Raising a lower bound with T1 and T2 operators, a few at a time: 6 electrons in 5 orbitals of triplet methylnitrene with its C–N bond stretched to 2.90 Å

Triplet methylnitrene (CH₃N, SMILES C[N]), with its C–N bond stretched from 1.35 to 2.90 Å. Its heavy atoms lie along y. We keep 6 electrons in 5 localized ROHF/def2-SVP orbitals of the triplet, and freeze the other 10. Filled in the mean field: 1 = s(N), 2 = σ(C–N). Half filled: 3 = px(N), 4 = pz(N). Empty: 5 = σ*(C–N).

Let a_p and b_p remove an up and a down electron from orbital p, and E_pq = a_p†a_q + b_p†b_q. Then H = Σ h_pq E_pq + ½ Σ (pq|rs) (E_pq E_rs − δ_qr E_ps) is defined by these rounded integrals, with h_pq = h_qp and (pq|rs) = (qp|rs) = (rs|pq). Any others are set to zero. That can drop small repulsion integrals, apart from their mean field, which we add to h. With that and the rounding, this H is only a model of the active space. Energies are in millihartree.
h11 = −3586, h22 = −2358, h33 = −3163, h44 = −3163, h55 = −2148, h12 = −62, h15 = 33, h25 = 804
(11|11) = 683, (11|22) = 434, (11|33) = 669, (11|44) = 669, (11|55) = 407, (22|22) = 412, (22|33) = 422, (22|44) = 422, (22|55) = 417, (33|33) = 711, (33|44) = 639, (33|55) = 397, (44|44) = 711, (44|55) = 397, (55|55) = 462
(12|12) = 66, (13|13) = 136, (14|14) = 136, (15|15) = 60, (23|23) = 18, (24|24) = 18, (25|25) = 188, (34|34) = 36, (35|35) = 17, (45|45) = 17
(11|12) = −17, (11|15) = 14, (11|25) = −216, (22|12) = 23, (22|15) = −21, (22|25) = −47, (33|15) = −4, (33|25) = −203, (44|15) = −4, (44|25) = −203, (55|12) = 16, (55|15) = −19, (55|25) = 6
(12|15) = −62, (12|25) = 3, (13|23) = 5, (13|35) = −7, (14|24) = 5, (14|45) = −7, (15|25) = −5, (23|35) = −17, (24|45) = −17

E₀ is the lowest energy of this finite-basis H for 6 electrons with total spin 1. ⟨H⟩ is linear in the moments γ_pq = ⟨E_pq⟩ and Γ(pq|rs) = ⟨E_pq E_rs⟩ − δ_qr γ_ps, the spin-free one- and two-electron reduced density matrices (RDMs). As H is real, we can take the state to be real, with γ_pq = γ_qp and Γ(pq|rs) = Γ(rs|pq) = Γ(qp|sr). Minimizing ⟨H⟩ over all values of the moments that meet a chosen set of necessary conditions is a semidefinite program, and gives a lower bound (the variational 2-RDM method, or bootstrap).

Our operators are the excitations E_pq, the triplet excitations M_pq = √6 b_p†a_q, the singlet pairs S_pq = b_q a_p + b_p a_q, the triplet pairs T_pq = √6 a_q a_p, the hole pairs S† and T†, and c_p = √2 a_p and c†. The square roots only clear fractions. Averaging a state over all directions of its spin leaves γ and Γ unchanged, so we always do so, for trial states too. Then γ and Γ determine the averages of our operators' products, through ⟨a_p†a_q⟩ = γ_pq/2, ⟨a_p†b_r†b_s a_q⟩ = [2Γ(pq|rs) + Γ(ps|rq)]/6 and ⟨a_p†a_r†a_s a_q⟩ = [Γ(pq|rs) − Γ(ps|rq)]/6, and the same with a and b exchanged.

The N-representability conditions that we impose are:
- Sum rules, two for the number of electrons and one for the total spin: Σ γ_pp = 6, Σ_r Γ(pq|rr) = 5γ_pq and Σ Γ(pq|qp) = −10.
- The square O†O has ⟨O†O⟩ ≥ 0 for every real combination O of the operators in a chosen basis, so that their moment matrix ⟨A†B⟩ is positive semidefinite. It has a block for each type of operator, and the constant 1 counts as type E. Complete blocks give the P (S, T), Q (S†, T†) and G (E, M) conditions.

For a cubic operator O, the three-body terms cancel in the anticommutator {O†, O} = O†O + OO†, which we take as its square. So ⟨{O†, O}⟩ ≥ 0 is one more condition on the same moments (Erdahl). Cubic operators in the basis get blocks of their own, with entries ⟨{A†, B}⟩. The blocks Ec and Ma hold the products E_pq c_r (spin 1/2) and M_pq a_r (spin 3/2), and if complete they give the T2 condition. Sc and Ta hold S_pq c_r (spin 1/2) and T_pq a_r (spin 3/2), and give T1. Not all are independent, as S_pq c_r + S_qr c_p + S_rp c_q = 0. As in the T2′ condition, block Ec can also take linear operators L′ and L″, through ⟨(O + L′)†(O + L′) + (O + L″)(O + L″)†⟩ ≥ 0. We still write this as ⟨{O†, O}⟩, counting L′ and L″ among O's terms and marking them, as in c1′ and c1″.

This H is small enough to diagonalize, so we do that first. To make a trial state, we take the main kets of the exact lowest state, and optimize and round their amplitudes. This trial state, which we don't normalize, gives an upper bound. In its kets, pq creates the singlet pair a_p†b_q† + a_q†b_p†, pp creates a_p†b_p†, and a lone p creates a_p†.
ψ = 200|11 22 3 4⟩ − 109|11 55 3 4⟩ + 60|11 24 3 5⟩ − 60|11 35 2 4⟩ + 15|11 25 3 4⟩ − 9|12 55 3 4⟩ + 7|22 35 1 4⟩ + 4|22 34 1 5⟩ − 4|22 55 3 4⟩ − 2|13 55 2 4⟩ + 2|14 55 2 3⟩
Its energy is U ≈ −10980.387, and its correlation energy, counted from its first ket, is 124. The orbitals hold 2.00, 1.42, 1.00, 1.00 and 0.58 electrons. By the gap we mean U minus the lower bound, and by a gain or loss a rise or fall of the lower bound. We also use E₀ to judge our progress and decide when to stop.

We start with every linear and quadratic operator in the basis. The bound is then −10984.72.

At each step we look for single operators or small groups that would rule out the current minimizer, and shortlist them, mainly by cheap estimates that use ψ. We try each candidate by solving again, and keep the one that raises the bound most per operator. Those that we show or work through are picked afterwards: the winner, and a sample that favours large gains and violations. Choices are made before rounding, and ties or very near ties are broken arbitrarily. Gains, losses and computed bounds follow from the rounded gaps, so a very small gain or loss shows as zero. Moments, matrix entries, weights and other diagnostics are each rounded from unrounded values, so they can disagree in the last digits, or show as zero when small. Numbers are computed in floating point unless they are called proved. Proved bounds are rounded outwards, and the windows between them come from the printed numbers, as do percentages. By the minimizer we mean the optimal moments, taken near their analytic centre if they aren't unique.

The dual solution is a certificate: it writes ⟨H⟩ as the bound plus nonnegative terms, such as weighted squares. A term's slack is its value in ψ, so the slacks add up to the gap and show where the bound, or ψ, falls short. In a tight certificate, an operator's square can therefore have a large weight only if the operator nearly annihilates ψ. A certificate's split into squares isn't unique, so squares that we quote in different places can come from different splits. If a square averages to −v at the minimizer, forcing it up to zero should raise the bound by about kv²/2, where k is its stiffness. A new operator often gains more than that, since it allows other squares too. One extra solve gives the stiffness of every square: 1/k = gᵀ(∇²Φ)⁻¹g, where g is the gradient of that average with respect to the independent moments, and Φ = −μ Σ log det is the interior-point solver's barrier, summed over the blocks and scalar inequalities, at the central path's point with μ = gap/200. These estimates can be a poor guide, so we leave them out of a step's table, or its set of worked examples, if that has an estimate far above the gap.

Step 1. The gap is 4.33. We try 22 candidates, and show 9.
Slack in each block or other part of the certificate, leaving out any that rounds to zero: E 0.85, M 2.82, S 0.04, S† 0.60, T† 0.02.
(a) The minimizer has Γ(24|42) = −0.77 (−0.66 in ψ; coefficient 18 in ⟨H⟩) and Γ(22|55) = 0.05 (0.23 in ψ). For A = E42c5 and B = E42c2,
⟨{A†, A}⟩ = 2γ44 + Γ(22|55) + 2Γ(24|42) − Γ(44|55) = −0.01
⟨{A†, B}⟩ = Γ(22|25) − Γ(24|45) − Γ(25|44) = −0.36, ⟨{B†, B}⟩ = γ44 + Γ(22|22) − Γ(22|44) = 0.96
So O = A + 0.3B has ⟨{O†, O}⟩ = −0.14, against 0.11 in ψ.
Adding E42c2 and E42c5 would give the enlarged matrix the lowest eigenvalue −0.13, whose eigenvector's square has stiffness 57, which suggests a gain of 0.48. They gain 0.58, and separately they gain 0.00 and 0.00.
(b) The minimizer has Γ(23|32) = −0.77 (−0.66 in ψ; coefficient 18 in ⟨H⟩) and Γ(22|55) = 0.05 (0.23 in ψ). For A = E32c5,
⟨{A†, A}⟩ = 2γ33 + Γ(22|55) + 2Γ(23|32) − Γ(33|55) = −0.011
So O = A has ⟨{O†, O}⟩ = −0.011, against 0.33 in ψ.
Adding E32c5 would give eigenvalue −0.011 and stiffness 17, so we expect less than 0.01. It gains 0.00.
(c) The minimizer has Γ(25|52) = −0.03 (−0.21 in ψ; coefficient 188 in ⟨H⟩) and Γ(55|55) = 0.48 (0.36 in ψ). For A = M52a5, B = M33a5 and C = M44a5,
⟨{A†, A}⟩ = 3γ55 − Γ(22|55) − 2Γ(25|52) − 3Γ(55|55) = 0.13
⟨{A†, B}⟩ = −2Γ(23|35) − Γ(25|33) = −0.91, ⟨{B†, B}⟩ = 3γ33 − 3Γ(33|33) − Γ(33|55) − 2Γ(35|53) = 2.87
⟨{A†, C}⟩ = −2Γ(24|45) − Γ(25|44) = −0.91, ⟨{B†, C}⟩ = −Γ(33|44) − 2Γ(34|43) = 1.00, ⟨{C†, C}⟩ = 3γ44 − 3Γ(44|44) − Γ(44|55) − 2Γ(45|54) = 2.87
So O = A + 0.2B + 0.2C has ⟨{O†, O}⟩ = −0.29, against 0.27 in ψ.
Adding M33a5, M44a5 and M52a5 would give eigenvalue −0.26 and stiffness 170, so we expect 5.7, except that a gain can't exceed the gap. They gain 1.74, though none of them helps alone.
Gains from other candidates: E42c5 → 0.00; S22c3 and S23c5 → 0.59; S22c3, S23c5 and S35c2 → 0.95; S22c4, S24c5 and S45c2 → 0.95; S23c5 → 0.00; S35c2 and S55c3 → 0.62.
We keep M33a5, M44a5 and M52a5. To see why M52a5 and M33a5 go together, note that M52a5|11 35 2 4⟩ = −M33a5|11 55 3 4⟩. These kets have amplitudes −60 and −109 in ψ, so they cancel in M52a5 + 0.55 M33a5. Its square averages to 0.45 in ψ, against 0.86 for M52a5 alone. The new certificate has M33a5 in the square of M52a5 + 0.28 M33a5 + 0.28 M44a5, with weight 7.5, and its cross terms with M33a5 supply −8.3 of the coefficient −34 of Γ(23|35) in ⟨H⟩.

Step 2. The gap is 2.592. We try 26 candidates, and show 7.
Slack by part: E 0.46, M 0.22, S 0.05, S† 0.38, Ma 1.48.
(a) The minimizer has γ22 = 1.455 (1.421 in ψ) and Γ(23|32) = −0.70 (−0.66 in ψ; coefficient 18 in ⟨H⟩). For A = S35c2, B = S23c5, C = S22c3 and D = S55c3,
⟨{A†, A}⟩ = 4 − 2γ22 − 2γ33 − 2γ55 + Γ(22|33) + Γ(22|55) + 2Γ(33|55) + 2Γ(35|53) = 0.40
⟨{A†, B}⟩ = −2 + γ22 + γ33 + γ55 − Γ(22|33) − Γ(23|32) + Γ(25|52) − Γ(33|55) − Γ(35|53) = −0.281, ⟨{B†, B}⟩ = 4 − 2γ22 − 2γ33 − 2γ55 + 2Γ(22|33) + Γ(22|55) + 2Γ(23|32) + Γ(33|55) = 0.20
⟨{A†, C}⟩ = 2γ25 − 2Γ(22|25) − 2Γ(23|35) − 2Γ(25|33) = −1.20, ⟨{B†, C}⟩ = 2γ25 − 2Γ(22|25) + 2Γ(23|35) = 0.89, ⟨{C†, C}⟩ = 8 − 8γ22 − 4γ33 + 4Γ(22|22) + 4Γ(22|33) = 3.39
⟨{A†, D}⟩ = 2γ25 + 2Γ(23|35) − 2Γ(25|55) = 1.20, ⟨{B†, D}⟩ = 2γ25 − 2Γ(23|35) − 2Γ(25|33) − 2Γ(25|55) = −0.88, ⟨{C†, D}⟩ = 4Γ(25|25) = −2.86, ⟨{D†, D}⟩ = 8 − 4γ33 − 8γ55 + 4Γ(33|55) + 4Γ(55|55) = 3.39
So O = A − 0.9B + 0.3C − 0.3D has ⟨{O†, O}⟩ = −0.20, against 0.070 in ψ.
Adding S22c3, S23c5, S35c2 and S55c3 would give eigenvalue −0.10 and stiffness 120, so we expect 0.60. They gain 0.635.
(b) The minimizer has γ22 = 1.455 (1.421 in ψ) and Γ(22|55) = 0.16 (0.23 in ψ). For A = S45c2, B = S22c4 and C = S55c4,
⟨{A†, A}⟩ = 4 − 2γ22 − 2γ44 − 2γ55 + Γ(22|44) + Γ(22|55) + 2Γ(44|55) + 2Γ(45|54) = 0.398
⟨{A†, B}⟩ = 2γ25 − 2Γ(22|25) − 2Γ(24|45) − 2Γ(25|44) = −1.20, ⟨{B†, B}⟩ = 8 − 8γ22 − 4γ44 + 4Γ(22|22) + 4Γ(22|44) = 3.39
⟨{A†, C}⟩ = 2γ25 + 2Γ(24|45) − 2Γ(25|55) = 1.20, ⟨{B†, C}⟩ = 4Γ(25|25) = −2.86, ⟨{C†, C}⟩ = 8 − 4γ44 − 8γ55 + 4Γ(44|55) + 4Γ(55|55) = 3.39
So O = A + 0.2B − 0.2C has ⟨{O†, O}⟩ = −0.062, against 0.0082 in ψ.
Adding S22c4, S45c2 and S55c4 would give eigenvalue −0.057 and stiffness 240, so we expect 0.39. They gain 0.256, though none of them helps alone.
Gains from other candidates: E42c2, E42c5, E45c2 and E45c5 → 0.630; S22c3, S35c2 and S55c3 → 0.256; S22c4, S24c5, S45c2 and S55c4 → 0.635; S33c2 → 0.000; S34c2 → 0.017.
We keep S22c3, S23c5, S35c2 and S55c3. The new certificate has S55c3 in the square of S35c2 − 0.99 S23c5 + 0.39 S22c3 − 0.38 S55c3, with weight 4.4, and its cross terms with S55c3 supply −13 of the coefficient −34 of Γ(23|35) in ⟨H⟩.

In tables, O combines the new operators, and perhaps some already in the basis, so that its square has a negative average at the minimizer.

Step 3. The gap is 1.957. We try 34 candidates, and show 11.
The minimizer has Γ(24|42) = −0.761 (−0.66 in ψ; coefficient 18 in ⟨H⟩), γ44 = 1.000, Γ(22|55) = 0.171, Γ(24|45) = 0.429, Γ(25|55) = −0.056, Γ(44|55) = 0.556 and Γ(55|55) = 0.39. For O = E42c5 − 0.4 E45c5,
⟨{O†, O}⟩ = [2γ44 + Γ(22|55) + 2Γ(24|42) − Γ(44|55)] + 0.16[γ44 − Γ(44|55) + Γ(55|55)] − 0.8[Γ(24|45) + Γ(25|55)] = 0.093 + 0.133 − 0.298 = −0.072, against 0.071 in ψ.
Adding E42c5 and E45c5 would give eigenvalue −0.061 and stiffness 790, so we expect 1.5. They gain 0.441, though neither helps alone.
Other candidates:
add | O | ⟨{O†, O}⟩ | in ψ | gain
E42c2, E42c5 | E42c5 + 0.4 E42c2 | −0.071 | 0.070 | 0.450
E42c2, E42c5, E45c2, E45c5 | E42c5 − E45c2 + 0.5 E42c2 − 0.5 E45c5 | −0.35 | 0.23 | 1.318
M22a5 | M52a5 + 0.4 M33a5 + 0.17 M44a5 + 0.1 M22a5 | −0.0046 | 0.24 | 0.017
S13c5 | S23c5 − 0.17 S22c3 + 0.17 S55c3 − 0.1 S13c5 | −0.0043 | 0.0012 | 0.048
S22c4, S24c5 | S24c5 − 0.2 S22c4 | −0.072 | 0.070 | 0.458
S22c4, S24c5, S45c2, S55c4 | S24c5 − S45c2 − 0.3 S22c4 + 0.3 S55c4 | −0.37 | 0.10 | 1.338
S23c1 | S35c2 − 0.9 S23c5 − 0.38 S55c3 + 0.37 S22c3 − 0.07 S23c1 | −0.0070 | 0.0067 | 0.033
S24c5, S55c4 | S24c5 + 0.2 S55c4 | −0.071 | 0.071 | 0.450
S33c2 | S33c2 | −0.0050 | 0 | 0.006
S35c1 | S35c2 − 0.9 S23c5 − 0.38 S55c3 + 0.37 S22c3 − 0.1 S35c1 | −0.0092 | 0.0058 | 0.043
We keep S22c4, S24c5, S45c2 and S55c4. Note that S45c2|11 24 3 5⟩ = −0.5 S55c4|11 55 3 4⟩ and S45c2|11 35 2 4⟩ = 0.5 S55c4|11 55 3 4⟩. In ψ, |11 24 3 5⟩, |11 35 2 4⟩ and |11 55 3 4⟩ have amplitudes 60, −60 and −109, so they cancel in S45c2 − 0.55 S55c4. Its square averages to 0.12 in ψ, against 0.55 for S45c2 alone. The new certificate has S55c4 in the square of S24c5 − 0.95 S45c2 + 0.38 S55c4 − 0.38 S22c4, with weight 5.6, and its cross terms with S55c4 supply −17 of the coefficient −34 of Γ(24|45) in ⟨H⟩.

Step 4. The gap is 0.619. We try 27 candidates, and show 10.
Slack by part: E 0.05, M 0.22, S 0.04, S† 0.17, Sc 0.14.
(a) The minimizer has Γ(23|32) = −0.6593 (−0.6560 in ψ; coefficient 18 in ⟨H⟩) and Γ(13|32) = −0.004 (−0.010 in ψ; coefficient 10 in ⟨H⟩). For A = S23c5, B = S22c3, C = S55c3 and D = S13c5,
⟨{A†, A}⟩ = 4 − 2γ22 − 2γ33 − 2γ55 + 2Γ(22|33) + Γ(22|55) + 2Γ(23|32) + Γ(33|55) = 0.3309
⟨{A†, B}⟩ = 2γ25 − 2Γ(22|25) + 2Γ(23|35) = 0.972, ⟨{B†, B}⟩ = 8 − 8γ22 − 4γ33 + 4Γ(22|22) + 4Γ(22|33) = 3.11
⟨{A†, C}⟩ = 2γ25 − 2Γ(23|35) − 2Γ(25|33) − 2Γ(25|55) = −0.968, ⟨{B†, C}⟩ = 4Γ(25|25) = −2.601, ⟨{C†, C}⟩ = 8 − 4γ33 − 8γ55 + 4Γ(33|55) + 4Γ(55|55) = 3.11
⟨{A†, D}⟩ = −2γ12 + 2Γ(12|33) + Γ(12|55) + 2Γ(13|32) = 0.064, ⟨{B†, D}⟩ = −2Γ(12|52) = 0.03, ⟨{C†, D}⟩ = 2γ15 − 2Γ(13|35) − 2Γ(15|33) − 2Γ(15|55) = 0.01, ⟨{D†, D}⟩ = 4 − 2γ11 − 2γ33 − 2γ55 + 2Γ(11|33) + Γ(11|55) + 2Γ(13|31) + Γ(33|55) = 0.57
So O = A − 0.17B + 0.17C − 0.1D has ⟨{O†, O}⟩ = −0.0050, against 0.0012 in ψ.
Adding S13c5 would give eigenvalue −0.0063 and stiffness 6800, so we expect 0.13. It gains 0.063.
(b) For A = S44c2,
⟨{A†, A}⟩ = 8 − 4γ22 − 8γ44 + 4Γ(22|44) + 4Γ(44|44) = −0.0019
So O = A has ⟨{O†, O}⟩ = −0.0019, against 0 in ψ.
Adding S44c2 would give eigenvalue −0.0019 and stiffness 14, so we expect less than 0.001. It gains 0.000.
(c) For A = E54c4,
⟨{A†, A}⟩ = γ55 + Γ(44|44) − Γ(44|55) = −0.00063
So O = A has ⟨{O†, O}⟩ = −0.00063, against 0 in ψ.
Adding E54c4 would give eigenvalue −0.00063 and stiffness 210, so we expect less than 0.001. It gains 0.000.
Gains from other candidates: S11c4 → 0.015; S13c2 → 0.019; S14c5 → 0.063; S15c3 → 0.002; S23c1 → 0.042; S24c1 → 0.042; S45c1 → 0.054.
We keep S13c5, which takes three electrons from s(N), px(N) and σ*(C–N).

Step 5. The gap is 0.556. We try 28 candidates, and show 10.
(a) The minimizer has Γ(24|42) = −0.660 (−0.656 in ψ; coefficient 18 in ⟨H⟩) and Γ(14|42) = −0.004 (−0.012 in ψ; coefficient 10 in ⟨H⟩). For A = S24c5, B = S22c4, C = S55c4 and D = S14c5,
⟨{A†, A}⟩ = 4 − 2γ22 − 2γ44 − 2γ55 + 2Γ(22|44) + Γ(22|55) + 2Γ(24|42) + Γ(44|55) = 0.3306
⟨{A†, B}⟩ = 2γ25 − 2Γ(22|25) + 2Γ(24|45) = 0.971, ⟨{B†, B}⟩ = 8 − 8γ22 − 4γ44 + 4Γ(22|22) + 4Γ(22|44) = 3.11
⟨{A†, C}⟩ = 2γ25 − 2Γ(24|45) − 2Γ(25|44) − 2Γ(25|55) = −0.968, ⟨{B†, C}⟩ = 4Γ(25|25) = −2.598, ⟨{C†, C}⟩ = 8 − 4γ44 − 8γ55 + 4Γ(44|55) + 4Γ(55|55) = 3.10
⟨{A†, D}⟩ = −2γ12 + 2Γ(12|44) + Γ(12|55) + 2Γ(14|42) = 0.062, ⟨{B†, D}⟩ = −2Γ(12|52) = 0.03, ⟨{C†, D}⟩ = 2γ15 − 2Γ(14|45) − 2Γ(15|44) − 2Γ(15|55) = 0.01, ⟨{D†, D}⟩ = 4 − 2γ11 − 2γ44 − 2γ55 + 2Γ(11|44) + Γ(11|55) + 2Γ(14|41) + Γ(44|55) = 0.57
So O = A − 0.17B + 0.17C − 0.1D has ⟨{O†, O}⟩ = −0.0050, against 0.0014 in ψ.
Adding S14c5 would give eigenvalue −0.0058 and stiffness 7400, so we expect 0.12. It gains 0.059.
(b) For A = E53c3,
⟨{A†, A}⟩ = γ55 + Γ(33|33) − Γ(33|55) = −0.0018
So O = A has ⟨{O†, O}⟩ = −0.0018, against 0 in ψ.
Adding E53c3 would give eigenvalue −0.0018 and stiffness 220, so we expect less than 0.001. It gains 0.000.
Gains from other candidates: S11c3 → 0.014; S12c4 → 0.005; S15c3 → 0.009; S24c1 → 0.039; S33c2 → 0.000; S35c1 → 0.009; S44c3 → 0.003; S45c1 → 0.050.
We keep S14c5, which takes three electrons from s(N), pz(N) and σ*(C–N). The new certificate has S14c5 in the square of S24c5 − 0.96 S45c2 + 0.39 S55c4 − 0.13 S14c5 + …, with weight 5.5.

Step 6. The gap is 0.497. We try 29 candidates, and show 4.
Terms with most slack, taking at most one from each block: the square of M15 + 0.6 M12 + 0.11 M25 + 0.11 M11 + … with weight 79 has 0.18; the square of S14† + 0.06 S24† − 0.03 S45† with weight 140 has 0.06.
Gains from some candidates: E54c4 → 0.000; S13c2 → 0.015; S14c2 → 0.015; S44c2 → 0.000.
A larger group can help where its members can't. So when progress is slow, we may also add many of a block's operators at once, and repeatedly drop those that the certificate needs least. Of the groups along the way that are small enough for one step (never over 14) and keep over 15% of the gain that the pruning starts with, we take the one that gains most per operator. Blocks that are hardly violated or lack fewer than four operators are left out. A dash means that the operators added gain too little to be worth pruning, or that pruning left no such group. In block Ec the pruning starts from only 64 of the missing operators.
block | lowest eigenvalue if complete | missing operators | gain from all | group left by pruning | its gain | per operator
Ec | −0.014 | 135 | 0.444 | E12c2, E12c5, E15c2, E15c5, E22c5, E25c1, E25c2, E32c3, E35c3, E42c4, E45c4, E52c1, E52c5, E55c2 | 0.090 | 0.0064
Ma | −0.00081 | 47 | 0.021 | – | – | –
Sc | −0.0061 | 40 | 0.181 | S11c2, S22c1, S25c1, S55c1 | 0.075 | 0.019
We keep S11c2, S22c1, S25c1 and S55c1.

Step 7. The gap is 0.422. We try 32 candidates, and show 7.
Slack by part: E 0.030, M 0.174, S 0.003, S† 0.125, T† 0.001, Sc 0.089.
The minimizer has Γ(22|25) = 0.0904 (0.0885 in ψ; coefficient −94 in ⟨H⟩). For A = S35c2, B = S22c3, C = S55c3 and D = S13c2,
⟨{A†, A}⟩ = 4 − 2γ22 − 2γ33 − 2γ55 + Γ(22|33) + Γ(22|55) + 2Γ(33|55) + 2Γ(35|53) = 0.55428
⟨{A†, B}⟩ = 2γ25 − 2Γ(22|25) − 2Γ(23|35) − 2Γ(25|33) = −1.2534, ⟨{B†, B}⟩ = 8 − 8γ22 − 4γ33 + 4Γ(22|22) + 4Γ(22|33) = 3.102
⟨{A†, C}⟩ = 2γ25 + 2Γ(23|35) − 2Γ(25|55) = 1.2568, ⟨{B†, C}⟩ = 4Γ(25|25) = −2.5955, ⟨{C†, C}⟩ = 8 − 4γ33 − 8γ55 + 4Γ(33|55) + 4Γ(55|55) = 3.105
⟨{A†, D}⟩ = −2γ15 + 2Γ(13|35) + Γ(15|22) + 2Γ(15|33) = −0.075, ⟨{B†, D}⟩ = 2γ12 − 2Γ(12|22) − 2Γ(12|33) − 2Γ(13|32) = −0.024, ⟨{C†, D}⟩ = −2Γ(15|25) = −0.087, ⟨{D†, D}⟩ = 4 − 2γ11 − 2γ22 − 2γ33 + Γ(11|22) + 2Γ(11|33) + 2Γ(13|31) + Γ(22|33) = 1.42
So O = A + 0.22B − 0.22C + 0.04D has ⟨{O†, O}⟩ = −0.0012, against 0.0014 in ψ.
Adding S13c2 would give eigenvalue −0.0020 and stiffness 12000, so we expect 0.024. It gains 0.018.
Gains from other candidates: S11c5 → 0.014; S12c4 → 0.010; S14c2 → 0.018; S15c4 → 0.009; S23c1 → 0.005; S45c1 → 0.009.
We keep S13c2, which takes three electrons from s(N), σ(C–N) and px(N). The new certificate has S13c2 in the square of S23c5 − 0.96 S35c2 + 0.38 S55c3 − 0.05 S13c2 + …, with weight 5.5.

Step 8. The gap is 0.404. We try 33 candidates, and show 8.
add | lowest eigenvector of the enlarged matrix | eigenvalue −v | eigenvector's square in ψ | k | kv²/2 | gain
E33c5, E44c5, E54c4 | 0.8 E54c4 − 0.4 E44c5 + 0.4 E33c5 | −0.0014 | <0.00001 | 390 | <0.001 | 0.000
E54c4 | E54c4 | −0.00058 | 0 | 210 | <0.001 | 0.000
S11c4 | 0.7 S24c5 − 0.6 S45c2 + 0.3 S55c4 + 0.015 S11c4 + … | −0.00091 | 0.0027 | 52000 | 0.022 | 0.011
S11c5 | 0.9 S25c1 + 0.4 S55c1 + 0.2 S22c1 + 0.021 S11c5 + … | −0.00050 | 0.00022 | 94000 | 0.012 | 0.013
S14c2 | 0.8 S45c2 − 0.4 S24c5 + 0.3 S22c4 + 0.04 S14c2 + … | −0.0019 | 0.00087 | 13000 | 0.023 | 0.017
S33c5 | S33c5 − 0.03 S25c1 + … | −0.0032 | <0.00001 | 13 | <0.001 | 0.000
S44c3 | 0.6 S44c3 − 0.6 S35c2 + 0.5 S23c5 + 0.2 S55c3 + … | −0.0010 | 0.00066 | 3100 | 0.002 | 0.003
S45c1 | 0.9 S45c2 − 0.3 S24c5 − 0.2 S55c4 − 0.05 S45c1 + … | −0.0011 | 0.0021 | 18000 | 0.011 | 0.008
We keep S14c2, which takes three electrons from s(N), σ(C–N) and pz(N).

Step 9. The gap is 0.387. We try 30 candidates, and show 12.
(a) The minimizer has Γ(35|35) = −0.0009 (0.0000 in ψ; coefficient 17 in ⟨H⟩). For A = S33c2, B = S55c2 and C = S25c1,
⟨{A†, A}⟩ = 8 − 4γ22 − 8γ33 + 4Γ(22|33) + 4Γ(33|33) = 0.0016
⟨{A†, B}⟩ = 4Γ(35|35) = −0.00371, ⟨{B†, B}⟩ = 8 − 4γ22 − 8γ55 + 4Γ(22|55) + 4Γ(55|55) = 0.0129
⟨{A†, C}⟩ = −2Γ(13|53) = 0, ⟨{B†, C}⟩ = 2γ15 + 2Γ(12|25) − 2Γ(15|55) = −0.0152, ⟨{C†, C}⟩ = 4 − 2γ11 − 2γ22 − 2γ55 + Γ(11|22) + Γ(11|55) + 2Γ(22|55) + 2Γ(25|52) = 0.032
So O = A + 0.6B + 0.3C has ⟨{O†, O}⟩ = −0.00080, against 0.0010 in ψ.
Adding S33c2 and S55c2 would give eigenvalue −0.0018 and stiffness 46, so we expect less than 0.001. They gain 0.005, and separately they gain 0.000 and 0.005.
(b) The minimizer has Γ(25|55) = −0.0517 (−0.0500 in ψ; coefficient 12 in ⟨H⟩) and γ25 = 0.0405 (0.0396 in ψ; coefficient 1608 in ⟨H⟩). For A = S25c1, B = S55c1, C = S22c1 and D = S11c5,
⟨{A†, A}⟩ = 4 − 2γ11 − 2γ22 − 2γ55 + Γ(11|22) + Γ(11|55) + 2Γ(22|55) + 2Γ(25|52) = 0.03170
⟨{A†, B}⟩ = −4γ25 + 2Γ(11|25) + 4Γ(25|55) = −0.20389, ⟨{B†, B}⟩ = 8 − 4γ11 − 8γ55 + 4Γ(11|55) + 4Γ(55|55) = 1.4190
⟨{A†, C}⟩ = −4γ25 + 2Γ(11|25) + 4Γ(22|25) = 0.3653, ⟨{B†, C}⟩ = 4Γ(25|25) = −2.5963, ⟨{C†, C}⟩ = 8 − 4γ11 − 8γ22 + 4Γ(11|22) + 4Γ(22|22) = 4.786
⟨{A†, D}⟩ = 2γ12 − 2Γ(11|12) − 2Γ(12|55) − 2Γ(15|52) = −0.0699, ⟨{B†, D}⟩ = 4γ15 − 4Γ(11|15) − 4Γ(15|55) = 0.009, ⟨{C†, D}⟩ = −4Γ(12|52) = 0.057, ⟨{D†, D}⟩ = 8 − 8γ11 − 4γ55 + 4Γ(11|11) + 4Γ(11|55) = 2.30
So O = A + 0.42B + 0.15C + 0.03D has ⟨{O†, O}⟩ = −0.00050, against 0.00040 in ψ.
Adding S11c5 would give eigenvalue −0.00048 and stiffness 95000, so we expect 0.011. It gains 0.013.
Gains from other candidates: S11c3 → 0.010; S11c4 → 0.010; S12c4 → 0.000; S23c1 → 0.000; S33c1 → 0.002; S33c2, S44c2 and S55c2 → 0.012; S33c4 → 0.003; S44c1 → 0.002; S44c3 → 0.003; S55c2 → 0.005.
We keep S11c5, which takes three electrons from s(N) and σ*(C–N). The new certificate has S11c5 in the square of S25c1 + 0.9 S55c1 + 0.41 S22c1 + 0.014 S11c5 + …, with weight 30, and its cross terms with S11c5 supply −1.7 of the coefficient −10 of Γ(15|52) in ⟨H⟩.

Step 10. The gap is 0.374. We try 28 candidates.
As a check, we then solve for each operator not yet in block Sc, with these gains: S11c3 → 0.010; S11c4 → 0.010; S12c3 → 0.000; S12c4 → 0.000; S12c5 → 0.000; S13c4 → 0.000; S14c3 → 0.000; S15c2 → 0.000; S15c3 → 0.000; S15c4 → 0.000; S22c5 → 0.000; S23c1 → 0.000; S23c4 → 0.000; S24c1 → 0.000; S24c3 → 0.000; S25c3 → 0.000; S25c4 → 0.000; S33c1 → 0.003; S33c2 → 0.000; S33c4 → 0.003; S33c5 → 0.000; S34c1 → 0.000; S34c2 → 0.000; S34c5 → 0.000; S35c1 → 0.000; S35c4 → 0.000; S44c1 → 0.003; S44c2 → 0.000; S44c3 → 0.003; S44c5 → 0.000; S45c1 → 0.000; S45c3 → 0.000; S55c2 → 0.017.
The best of these is also the best of our candidates. We keep S55c2, which takes three electrons from σ(C–N) and σ*(C–N). The new certificate has S55c2 in the square of S25c1 + 0.76 S55c1 + 0.35 S22c1 + 0.31 S55c2 + …, with weight 44, and its cross terms with S55c2 supply −83 of the coefficient −124 of γ12 in ⟨H⟩.

Step 11. The gap is 0.357. We try 31 candidates, and show 6.
add | eigenvector | −v | in ψ | k | kv²/2 | gain
S11c3 | 0.7 S23c5 − 0.6 S35c2 + 0.3 S55c3 + 0.015 S11c3 + … | −0.00086 | 0.00084 | 60000 | 0.022 | 0.010
S11c4 | 0.7 S24c5 − 0.6 S45c2 + 0.3 S55c4 + 0.015 S11c4 + … | −0.00086 | 0.00090 | 60000 | 0.022 | 0.010
S12c5, S33c2, S44c2 | 0.7 S55c2 + 0.5 S33c2 + 0.5 S44c2 + 0.07 S25c1 + … | −0.0032 | 0.00046 | 1700 | 0.009 | 0.008
S33c1 | 0.7 S33c1 + 0.6 S55c1 + 0.3 S22c1 + 0.1 S25c1 + … | −0.0013 | 0.00012 | 1800 | 0.002 | 0.002
S33c2 | 0.7 S33c2 + 0.7 S55c2 + 0.1 S25c1 − 0.05 S55c1 + … | −0.0020 | 0.00080 | 46 | <0.001 | 0.000
S44c2 | 0.7 S44c2 + 0.7 S55c2 + 0.1 S25c1 − 0.05 S55c1 + … | −0.0020 | 0.00080 | 46 | <0.001 | 0.000
We keep S11c3, which takes three electrons from s(N) and px(N). The new certificate has S11c3 in the square of S23c5 − 0.96 S35c2 + 0.38 S55c3 + 0.022 S11c3 + …, with weight 5.5.

Step 12. The gap is 0.347. We try 33 candidates, and show 10.
Terms with most slack: the square of M15 + 0.5 M12 + 0.1 M25 + 0.06 M11 + … with weight 114 has 0.16; the square of S14† + 0.07 S24† − 0.03 S45† with weight 140 has 0.05.
add | eigenvector | −v | in ψ | k | kv²/2 | gain
E34c5 | E34c5 | −0.00024 | 0.000030 | 55 | <0.001 | 0.000
E43c2 | E43c2 | −0.00037 | 0.000030 | 55 | <0.001 | 0.000
S11c4 | 0.7 S24c5 − 0.6 S45c2 + 0.3 S55c4 + 0.014 S11c4 + … | −0.00084 | 0.00089 | 62000 | 0.022 | 0.010
S11c4, S33c4 | 0.6 S45c2 − 0.6 S24c5 − 0.5 S33c4 − 0.2 S55c4 + … | −0.0015 | 0.00067 | 5100 | 0.006 | 0.013
S12c4, S33c4, S45c1 | 0.6 S45c2 − 0.5 S24c5 − 0.5 S33c4 − 0.2 S55c4 + … | −0.0015 | 0.00062 | 5300 | 0.006 | 0.012
S24c1, S33c4, S45c1 | 0.6 S45c2 − 0.5 S24c5 − 0.5 S33c4 − 0.2 S55c4 + … | −0.0015 | 0.00063 | 5200 | 0.006 | 0.012
S33c1 | 0.7 S33c1 + 0.7 S55c1 + 0.3 S22c1 + 0.1 S25c1 + … | −0.0012 | 0.00014 | 1900 | 0.001 | 0.002
S33c2 | 0.8 S33c2 + 0.6 S55c2 + 0.07 S25c1 − 0.04 S55c1 + … | −0.0026 | 0.00061 | 33 | <0.001 | 0.001
S33c4 | 0.6 S33c4 − 0.5 S45c2 + 0.5 S24c5 + 0.2 S55c4 + … | −0.00089 | 0.00063 | 4300 | 0.002 | 0.002
S44c2 | 0.7 S55c2 + 0.6 S44c2 + 0.1 S25c1 − 0.06 S55c1 + … | −0.0015 | 0.00095 | 70 | <0.001 | 0.001
We keep S11c4, which takes three electrons from s(N) and pz(N). The new certificate has S11c4 in the square of S24c5 − 0.96 S45c2 + 0.38 S55c4 + 0.021 S11c4 + …, with weight 5.5.

Step 13. The gap is 0.337. We try 29 candidates, and show 4.
Gains from some candidates: E33c5, E44c5 and E53c3 → 0.000; S12c5, S33c2 and S44c2 → 0.009; S22c5 → 0.002; S44c2 → 0.001.
We again add many operators at once and prune them. In block Ec the pruning starts from only 64 of the missing operators.
block | lowest eigenvalue if complete | missing operators | gain from all | group left by pruning | its gain | per operator
Ec | −0.012 | 135 | 0.288 | E11c2, E12c2, E12c5, E15c2, E15c5, E25c1, E25c2, E32c3, E42c4, E52c5, E55c5, c5′ | 0.103 | 0.0086
Ma | −0.00082 | 47 | 0.012 | M11a5, M12a5, M21a5, M31a3, M41a4, M51a5 | 0.010 | 0.0017
Sc | −0.0032 | 30 | 0.021 | S22c5, S23c1, S24c1, S33c1, S35c1, S44c1, S44c2, S44c5, S45c1 | 0.019 | 0.0021
We keep E11c2, E12c2, E12c5, E15c2, E15c5, E25c1, E25c2, E32c3, E42c4, E52c5, E55c5 and c5′.

With 35 operators added, the bound is −10980.621 and the gap is 0.234. We stop here, because little is left to gain in this way.

To judge what completing one block would gain, we can add up kv²/2 over the negative eigenvectors that it would have at the last minimizer:
block | lowest eigenvalue | Σ kv²/2 | gain
Ec | −0.0044 | 0.15 | 0.185
Ma | −0.00037 | 0.006 | 0.008
Sc | −0.0022 | 0.034 | 0.029
Ta | 0.22 | 0 | 0.000
Completing every cubic block would leave a gap of 0.047.

Call an orbital full if it holds over 1.5 electrons in ψ, empty if under 0.5, and otherwise half-full. This is what the bound loses when a whole class of operators is taken out of the basis, leaving aside the constant and any linear operators:
block | takes electrons from | puts them into | operators | loss
Ec | full, half-full | full | 1 | 0.103
Ec | half-full, half-full | full | 4 | 0.103
Ec | full, half-full | half-full | 1 | 0.081
Ec | half-full, half-full | half-full | 5 | 0.103
Ma | half-full, half-full | half-full | 3 | 0.000
Sc | full, full, half-full | – | 4 | 0.090
Sc | full, half-full, half-full | – | 7 | 0.265
Sc | half-full, half-full, half-full | – | 9 | 1.098

The sum-of-squares certificate for the conditions that we chose, rounded to rational numbers and verified in exact arithmetic, proves E₀ ≥ −10980.622. These are some of its main squares:
weight | operator | slack
20 | S22† + 0.63 S25† + 0.59 S55† + … | 0.0001
14 | E55 − 0.95 E15 + 0.95 E22 − 3.61 + … | 0.004
52 | E12c5 + 0.99 E15c2 + 0.56 E12c2 + 0.45 E15c5 + … | 0.050
36 | S25c1 + 0.89 S55c1 + 0.41 S22c1 + 0.14 S55c2 + … | 0.019
5.1 | S45c2 − 0.98 S24c5 − 0.39 S55c4 + 0.38 S22c4 + … | 0.009
5.1 | S35c2 − 0.98 S23c5 − 0.39 S55c3 + 0.38 S22c3 + … | 0.008
The sum E22 + E55 counts the electrons in σ(C–N) and σ*(C–N) together, and that number fluctuates much less than its parts: its variance is 0.0038 in ψ, against 0.60 for E55 alone.
Note that (E12c2)†|11 55 3 4⟩ = (E15c5)†|11 22 3 4⟩. These kets have amplitudes −109 and 200 in ψ, so they cancel in the adjoint of E12c2 + 0.55 E15c5. Its square averages to 0.0023 in ψ, against 0.36 for E12c2 alone.
Note that S55c1|11 55 3 4⟩ = S22c1|11 22 3 4⟩. These kets have amplitudes −109 and 200 in ψ, so they cancel in S55c1 + 0.55 S22c1. Its square averages to 0.008 in ψ, against 1.4 for S55c1 alone.

With the trial state, we have proved −10980.622 ≤ E₀ ≤ −10980.387, a window of 0.235, or 0.19% of ψ's correlation energy. Our earlier diagonalization gave E₀ ≈ −10980.432, so the lower bound is off by 0.190 and the upper by 0.045.